A strict-correlation bound on the ground state of three electrons hopping on 9 sites of a body-centred cubic lattice

A finite lattice model has three spin-polarized electrons, at most one per site. With coordinates in units of 1/√3, the sites are A (2,2,0), B (4,2,0), C (6,2,0), D (3,1,1), E (5,1,1), F (1,3,1), G (4,0,2), H (0,2,2), J (5,1,3). The Coulomb pair energy 100/r is rounded to w = 100, 87, 61, 52, 50, 43, 40, 39, 35, 33, 27 at squared distances r² = 1, 4/3, 8/3, 11/3, 4, 16/3, 19/3, 20/3, 8, 9, 40/3. A trap 20r² around D gives the rounded site energies v = A 20, B 20, C 73, D 0, E 27, F 53, G 20, H 73, J 53. With n_i counting the particles on site i, the Hamiltonian is Ĥ = T + Σ v_i n_i + W, where W is the total repulsion and T hops with amplitude −t = −5 along the bonds AD, AF, BD, BE, CE, DG, EG, FH, GJ. E₀ is its lowest eigenvalue.

Bounds are rounded outwards (lower ones down, upper ones up). Gaps come from the printed numbers.

The pair energies are
   B  C   D   E   F   G   H   J
A 87 43 100  52 100  50  61  40
B    87 100 100  52  61  39  52
C        52 100  33  50  27  52
D            87  61 100  52  61
E                39 100  33  87
F                    40 100  35
G                        39 100
H                            33

Upper bounds. Without hopping, the best configuration (list of occupied sites) is BFG, with repulsion 52 + 61 + 40 = 153 and site energy 93, so E₀ ≤ 246. A trial vector from diagonalizing 84 states gives E₀ ≤ 237.91, with ⟨n⟩ = A 0.09, B 0.94, C 0.002, D 0.05, E 0.03, F 0.74, G 0.91, H 0.18, J 0.07 (rounding makes them total 3.01). Gaps are relative to the 8.09 that hopping gains.

Lower bounds. For any potential u, Ĥ = (T + Σ (v_i + u_i) n_i) + (W − Σ u_i n_i). The first part describes free fermions, and is at least the sum of its lowest filled levels, which are rounded down here. The second is classical, and is at least its minimum over the 84 configurations.
1. Take u = 0. The filled levels sum to −3.42 + 16.56 + 19.64 = 32.78. The classical minimum is 112, at CHJ. So E₀ ≥ 144.78 (gap 1151%).
2. Take u = −v, which leaves bare hopping. The filled levels sum to −11.82 − 7.55 − 4.13 = −23.50. The classical minimum is 153 + 93 = 246, at BFG. So E₀ ≥ 222.50 (gap 190%).
3. Take the mean field of the trial occupations, Σ_{j≠i} w_ij ⟨n_j⟩, rounded and shifted: u = (108, 7, 56, 141, 121, 5, 0, 44, 67). The filled levels sum to 19.32 + 26.59 + 57.22 = 103.13. The classical minimum is 172 − 306 = −134, at DEH. So E₀ ≥ −30.87 (gap 3322%).
4. Maximize over u, which is Kohn–Sham theory with the strictly correlated functional, and round: u = (56, 54, 2, 82, 59, 14, 54, 0, 30). The filled levels sum to 62.48 + 66.54 + 72.80 = 201.82. The classical minimum is 143 − 112 = 31, at ACG (tied with AEH, BFG, BGH, DEH and DFJ). So E₀ ≥ 232.82 (gap 63%).

Before u is rounded, mixtures of the free ground states and of the classical minima share one density, A 0.15, B 0.67, C 0.09, D 0.18, E 0.12, F 0.72, G 0.76, H 0.19, J 0.12 (uncertified). The gap of 5.09 has two sources: the trial vector lies 2.64 above step 4's sum of levels and 2.45 above its classical minimum. Eight of the vector's likeliest configurations are
configuration | repulsion W | Σu | W − Σu above its minimum | probability
BFG | 52 + 61 + 40 = 153 | 122 | 0 | 0.636
BGH | 61 + 39 + 39 = 139 | 108 | 0 | 0.155
ABG | 87 + 50 + 61 = 198 | 164 | 3 | 0.069
BFJ | 52 + 52 + 35 = 139 | 98 | 10 | 0.041
DFG | 61 + 100 + 40 = 201 | 150 | 20 | 0.020
EFG | 39 + 100 + 40 = 179 | 127 | 21 | 0.014
BHJ | 39 + 52 + 33 = 124 | 84 | 9 | 0.010
BDF | 100 + 52 + 61 = 213 | 150 | 32 | 0.0082

Changing the hopping, with u optimized anew and each gap relative to that hopping's gain:
t | E₀ ≥, with u = 0 | E₀ ≥, best u | E₀ ≤ | gap
2 | 150.5 | 243.07 | 244.45 | 89%
5 | 144.7 | 232.82 | 237.91 | 63%
20 | 95.4 | 167.25 | 180.12 | 20%
50 | −29.7 | 28.84 | 45.31 | 8.2%
200 | −721.4 | −673.65 | −655.75 | 2.0%